Six protons in the 0h9/2 shell with J = 0 and J = 2 pairing: bounds on the lowest I = 0 level

Six protons occupy one j = 9/2 orbit, a finite basis of 10 states, as in the simplest model of ²¹⁴Ra on a ²⁰⁸Pb core. In MeV,
H = −n₀ − 0.5 n₂,
where n_J counts the pairs of angular momentum J = 0, 2, …, 8. Bound E, the lowest of the two levels with total spin I = 0.

After allowing for any numerical error, bounds are rounded outwards (lower ones down, upper ones up), and the certificate's collected terms down. Gaps and percentages come from the printed numbers.

⟨H⟩ depends only on the mean n_J ≥ 0, so minimizing it under any conditions that every state obeys bounds E from below. There are 6·5/2 = 15 pairs, so E ≥ 15·(−1) = −15. Written as a sum over pairs, I² fixes X = 6 n₂ + 20 n₄ + 42 n₆ + 72 n₈ at I(I + 1) + 6·4·j(j + 1) = 594. These sum rules give −6.750, at n₀ = 27/4 and n₈ = 33/4.

The square of the rank-k multipole operator (k = 2, …, 9) can't be negative. Recoupled into pairs, it is G_k = 6 + 2 Σ R_k(J) n_J ≥ 0, with R_k(J) = −10{9/2 9/2 J; 9/2 9/2 k} (a 6j symbol). The four holes form pairs too. In a channel of w = 2J + 1 states, reordering the operators counts h_J = n_J + w(1 − 2·6/10) ≥ 0 of them, so n₀ ≥ 1/5, n₂ ≥ 1, n₄ ≥ 9/5, n₆ ≥ 13/5 and n₈ ≥ 17/5. With v particles unpaired (the seniority), the quasi-spin Casimir gives n₀ = (6 − v)(6 − v)/20. The levels divide into 1 with v = 0 and 1 with v = 4, so n₀ ≤ 9/5.

Of these 14 inequalities the minimum violates eight. Each step imposes the violated one that raises the bound most. Only the closest runners-up are named, and bounds come from the unrounded minima.
1. G₉ = 6 − (4862 n₀ + 2652 n₂ + 612 n₄ + 51 n₆ + n₈)/2431 is −7.50 there. Imposing G₉ ≥ 0 gives E ≥ −2.903, at n₀ ≈ 2.90, n₆ ≈ 9.23 and n₈ ≈ 2.86. In its place, G₃ (which was −16) would give −3.099, n₀ ≤ 9/5 would give −4.500 and G₅ (which was −11) would give −4.807.
2. Imposing n₄ ≥ 9/5 gives E ≥ −2.704, at n₀ ≈ 2.70, n₄ = 9/5, n₆ ≈ 6.59 and n₈ ≈ 3.90. In its place, G₅ (which was −3.4) would give −2.829, G₇ (which was −5.2) would give −2.829 and n₀ ≤ 9/5 would give −2.829.
3. G₅ = 6 − (858 n₀ − 247 n₂ − 17 n₄ + 104 n₆ + 204 n₈)/429 is −2.8 there. Imposing G₅ ≥ 0 gives E ≥ −2.643, at n₀ = 9/5, n₂ = 59/35, n₄ = 9/5, n₆ ≈ 5.051 and n₈ ≈ 4.663. In its place, G₇ (which was −4.3) would give −2.643.
Now all 14 hold. For a certificate, subtract the conditions with rounded multipliers, collect terms, and give all 15 pairs the lowest coefficient:
H ≥ H − 0.49 G₉ − 0.103 h₄ − 0.0217 G₅ + 0.000167 (X − 594)
≥ −2.98400 + 0.02340 n₀ + 0.02305 n₂ + 0.02283 n₄ + 0.02255 n₆ + 0.02254 n₈
≥ −2.98400 + 15·0.02254 ≥ −2.646. The unrounded certificate, which isn't printed, proves the stronger −2.643.
Leaving out one group at a time, the linear program falls to −3.200 without the odd-rank G_k and to −2.829 without the hole pairs, and can spare seniority or the even-rank G_k.

Trial states in this sector bound E from above. The one of seniority 0, with n_J ≈ 1.80, 1.50, 2.70, 3.90, 5.10, gives E ≤ −2.549. One of greatest G₂, with n_J ≈ 1.70, 1.33, 3.53, 3.07, 5.37, gives E ≤ −2.368. The best I = 0 vector in 18 determinants (6 ms), with n_J ≈ 1.79, 1.55, 2.44, 4.26, 4.96, gives E ≤ −2.5639. The best vector's excess of 0.0821 MeV over −2.646 comes from the certificate's terms (multiplier times value in the unrounded state), led by 0.103·0.645 for h₄ (81%) and 0.49·0.0241 for G₉ (14%).

For O of the form a†a†a† (T1) or a†a†a (T2), the three-body terms of O†O + OO† ≥ 0 cancel, which leaves 22 matrix conditions on the n_J, of size ≤ 5. Step 3 violates ten, above all T2 at rank 3/2. That one implies −130 n₀ − 73 n₂ + 228 n₄ + 66 n₆ − 94 n₈ ≥ 0, where step 3 has −52, and this cut alone gives −2.596. With all 22, a minimum (uncertified) has n_J ≈ 1.79, 1.56, 2.43, 4.28, 4.95.
conditions | E ≥ | gap | time
sum rules | −6.750 | 300% | <1 ms
linear program | −2.643 | 5.7% | <1 ms
+ T1 | −2.614 | 3.6% | 20 ms
+ T2 | −2.5652 | 0.093% | 40 ms
Gaps to the upper bound are shares of the 1.3972 MeV of binding below −1.1667, the mean energy of all states. So −2.5652 ≤ E ≤ −2.5639 MeV, with the lower bound from the T2 row, whose own certificate isn't printed.

Nearby spins have these numbers of levels, two lower bounds and upper bound.
I | levels | linear program | + T1, T2 | E ≤
0 | 2 | −2.65 | −2.57 | −2.56
2 | 2 | −2.39 | −2.15 | −2.02
3 | 1 | −2.21 | −1.88 | −0.88
4 | 3 | −2.27 | −2.07 | −1.73
5 | 1 | −2.06 | −1.78 | −1.19
6 | 3 | −2.09 | −1.89 | −1.56
7 | 1 | −1.85 | −1.57 | −1.29
8 | 2 | −1.84 | −1.65 | −1.57
The ground state lies at or below −2.56. Run on all 11 possible spins, listed or not, the linear program proves that it has I = 0, the least bound among the rest being −2.39 at I = 2.